Ground-state bootstrap of a loop of three Josephson junctions

Superconducting islands 1 and 2 and the ground, 0, are joined by the junctions 1–0, 1–2 (flux phase π) and 2–0. A junction of the default area, 1, has capacitance C and Josephson energy 6, in units of e²/2C. A further capacitance C joins each of 1–0 and 2–0. H = 4nᵀc⁻¹n + V, where c is the capacitance matrix in units of C, nⱼ = −i ∂/∂φⱼ counts Cooper pairs, with no cut-off, and
  V = −6 cos φ₁ − 6 cos φ₂ + 6 cos(φ₁ − φ₂).
Bound the ground energy E₀ on both sides.

Bounds, including derived ones, are rounded outwards (lower ones down, upper ones up). Gaps and growth factors come from the printed numbers.

Here c = [3, −1; −1, 3], so the charging energy is 1.5n₁² + n₁n₂ + 1.5n₂². The ground state is invariant under (φ₁, φ₂) → (−φ₁, −φ₂) and (φ₁, φ₂) → (φ₂, φ₁). For an angle θ, write i[H, θ] = 2κm with [θ, m] = i, and V′ = i[m, V]. The stationarity of m sin tθ is the recursion 2κt⟨m cos tθ m⟩ = ⟨V′ sin tθ⟩ − ½κt³⟨cos tθ⟩. For instance, at t = 1:
  θ = φ₁: κ = 1.5, m = (3n₁ + n₂)/3, V′ = 6 sin φ₁ + 2 sin φ₂ − 4 sin(φ₁ − φ₂)
    ⟨m cos θ m⟩ = (12 − 3⟨cos φ₁⟩ − 8⟨cos φ₂⟩ − 12⟨cos 2φ₁⟩ − 4⟨cos(φ₁ + φ₂)⟩ + 4⟨cos(φ₁ − φ₂)⟩ + 8⟨cos(2φ₁ − φ₂)⟩)/12
  θ = φ₁ − φ₂: κ = 2, m = 0.5n₁ − 0.5n₂, V′ = 3 sin φ₁ − 3 sin φ₂ − 6 sin(φ₁ − φ₂)
    ⟨m cos θ m⟩ = −0.75 + 0.375⟨cos φ₁⟩ + 0.375⟨cos φ₂⟩ − 0.25⟨cos(φ₁ − φ₂)⟩ − 0.375⟨cos(2φ₁ − φ₂)⟩ − 0.375⟨cos(φ₁ − 2φ₂)⟩ + 0.75⟨cos(2φ₁ − 2φ₂)⟩

For a real periodic F, H is the local energy ε = (H exp F)/exp F plus a positive form in the operators ∂ⱼ − ∂ⱼF. Take
  F = 1.1 cos φ₁ + 1.1 cos φ₂ − 1.1 cos(φ₁ − φ₂)
  ∂₁F = −1.1 sin φ₁ + 1.1 sin(φ₁ − φ₂)
  ∂₂F = −1.1 sin φ₂ − 1.1 sin(φ₁ − φ₂)
  ε = −3.025 − 3.14 cos φ₁ − 3.14 cos φ₂ + 0.9075 cos 2φ₁ + 0.605 cos(φ₁ + φ₂) + 3.195 cos(φ₁ − φ₂) + 0.9075 cos 2φ₂ − 1.21 cos(2φ₁ − φ₂) − 1.21 cos(φ₁ − 2φ₂) + 1.21 cos(2φ₁ − 2φ₂)
A sum of squares proves ε ≥ −6.38, so E₀ ≥ −6.38.

At level L, an operator O combines products of up to L of V's exponentials, and of up to L − 1 with one nⱼ. Every state has ⟨O†O⟩ ≥ 0, and the ground state is stationary and has ⟨O†[H, O]⟩ ≥ 0 too. The least and greatest ⟨H⟩ that they allow bound E₀, by exactly checked semidefinite duals. The gap is from the lower bound to the best trial energy, relative to the zero-point energy, E₀ − min V ≈ 3.34.

L | operators | lower, from ⟨O†O⟩ alone | lower | upper | gap | seconds
1 | 9 | −6.61 | −6.30 | none | 0.19 | 0.06
2 | 33 | −5.752 | −5.677 | −4.84 | 0.0040 | 0.2
3 | 75 | −5.675 | −5.663712 | −5.26 | 1.0×10⁻⁵ | 1

Trial states give E₀ ≤ −5.16 (a product state) and E₀ ≤ −5.663678 (all |nⱼ| ≤ 15). The bootstrap's upper bound can't pass about −5.49, the ground energy with n shifted by (0.5, 0.5), whose commutators are the same. With constraints left out at level 2:

restriction | lower | distance from the best trial energy grows by
no exponential multiplies an nⱼ | −5.79 | ×9.5
only multiples of one term's angle | −5.701 | ×2.8
no product of two exponentials | −5.80 | ×10
no new operator uses φ₁ or φ₂ | −5.98 | ×24
no new operator uses φ₁ − φ₂ | −5.760 | ×7.2

The constraints bound other means too. The last two columns are uncertified.

mean of | certified at level 2, with ⟨H⟩ ≤ the trial energy | an optimum of ⟨O†O⟩ ≥ 0 at level 1 | product state
cos φ₁ | [0.410, 0.460] | 0.45 | 0.50
cos(φ₁ − φ₂) | [−0.35, −0.24] | −0.38 | −0.14
n₁² | [0.450, 0.532] | 0.41 | 0.56
n₁n₂ | [−0.211, −0.112] | −0.18 | 0 within 10⁻⁴

O = −sin φ₁ + sin φ₂ − 0.7 sin(φ₁ − φ₂) has zero mean, ⟨O[H, O]⟩ ≤ 1.879 and ⟨O²⟩ ≥ 3.169, so E₁ − E₀ ≤ 0.593 (diagonalization gives 0.442). With a flux phase of 0 on junction 1–2 instead, level 2 and a trial state put E₀ in [−12.7679, −12.7658], lower by at least 7.10. With a flux phase of π/2 on junction 1–2 instead, level 2 and a trial state put E₀ in [−10.7441, −10.7423], lower by at least 5.07. The harmonic approximation min V + ½Σω, with min V ≈ −9 and ω ≈ 3.46, 4.24, gives −5.15, which is provably too high.